Two coupled potential curves

(a) A particle on the line with two internal states has H = −d²/dx² + [[V₁, C], [C, V₂]] (ħ²/2m = 1), with V₁ = x² + x, V₂ = x² − 2x + 4 and C = 5. Enclose its lowest energy E₀.
(b) As in (a), with V₁ = x² + 4x.

Bounds are rounded outwards (lower ones down, upper ones up). Gaps and percentages come from the rounded numbers as printed.

(a) Each channel obeys −d²/dx² ≥ W′ − W² with a W of its own. So with Uᵢ = Vᵢ + Wᵢ′ − Wᵢ², H ≥ E if U₁ > E and (U₁ − E)(U₂ − E) ≥ C² everywhere.

The uncoupled oscillators' W₁ = x + 1/2 and W₂ = x − 1 give the constants 3/4 and 4, so E₀ ≥ 19/8 − √((13/8)² + 25) = 19/8 − √1769/8 > −2.8825.

Take W₁ = 23x/25 + 1/10 and W₂ = 23x/25 − 7/50, and E = −249/100. Then
  U₁ − E = 96x²/625 + 102x/125 + 17/5 = (96/625)(x + 85/32)² + 1853/800
  U₂ − E = 96x²/625 − 1089x/625 + 4619/625
  (U₁ − E)(U₂ − E) − C² = 9216x⁴/390625 − 55584x³/390625 + 92034x²/390625 + 8313x/78125 + 398/3125 = (9216/390625)(x² − 193x/64 − 5/8)² + (3159/62500)(x + 14/81)² + 9841/84375
so E₀ ≥ −249/100 = −2.49.

Upper bound. Put exp(−a(x − bᵢ)²/2) in channel i, with overlap exp(−a(b₁ − b₂)²/4). For a = 9/10, b₁ = −1/10 and b₂ = 3/20, the channels' energies are 9/20 + 5/9 − 9/100 = 206/225 and 9/20 + 5/9 + 1489/400 = 17021/3600, and their coupling is 5e^(−9/640). So E₀ ≤ 20317/7200 − √((61/32)² + 25e^(−9/320)) < −2.4640.

So −2.4900 ≤ E₀ ≤ −2.4640, a gap of 2.8% of the height above the lower adiabatic curve's minimum (0.921). Numerically (uncertified) E₀ ≈ −2.46497. On the same scale the lower bounds −2.8825 and −2.4900 miss it by 45% and 2.7%, and the upper by 0.11%.

(b) The uncoupled oscillators' W₁ = x + 2 and W₂ = x − 1 give the constants −3 and 4, so E₀ ≥ 1/2 − √((7/2)² + 25) = 1/2 − √149/2 > −5.604.

Take W₁ = W₂ = 7x/10 + 6/5, and E = −29/6. Then
  U₁ − E = 51x²/100 + 58x/25 + 307/75 = (51/100)(x + 116/51)² + 371/255
  U₂ − E = 51x²/100 − 92x/25 + 607/75
  (U₁ − E)(U₂ − E) − C² = 2601x⁴/10000 − 867x³/1250 − 2903x²/1250 + 6962x/1875 + 45724/5625 = (2601/10000)(x² − 4x/3 − 11/2)² + (763/10000)(x − 2/3)² + 9071/40000
so E₀ ≥ −29/6 > −4.834.

For a = 1, b₁ = −5/3 and b₂ = −4/3, the channels' energies are 1/2 + 1/2 − 35/9 = −26/9 and 1/2 + 1/2 + 76/9 = 85/9, and their coupling is 5e^(−1/36). So E₀ ≤ 59/18 − √((37/6)² + 25e^(−1/18)) < −4.575.

So −4.834 ≤ E₀ ≤ −4.575, a gap of 28% of the height above the lower adiabatic curve's minimum (0.911). Numerically (uncertified) E₀ ≈ −4.5838. On the same scale the lower bounds −5.604 and −4.834 miss it by 112% and 27%, and the upper by 0.97%.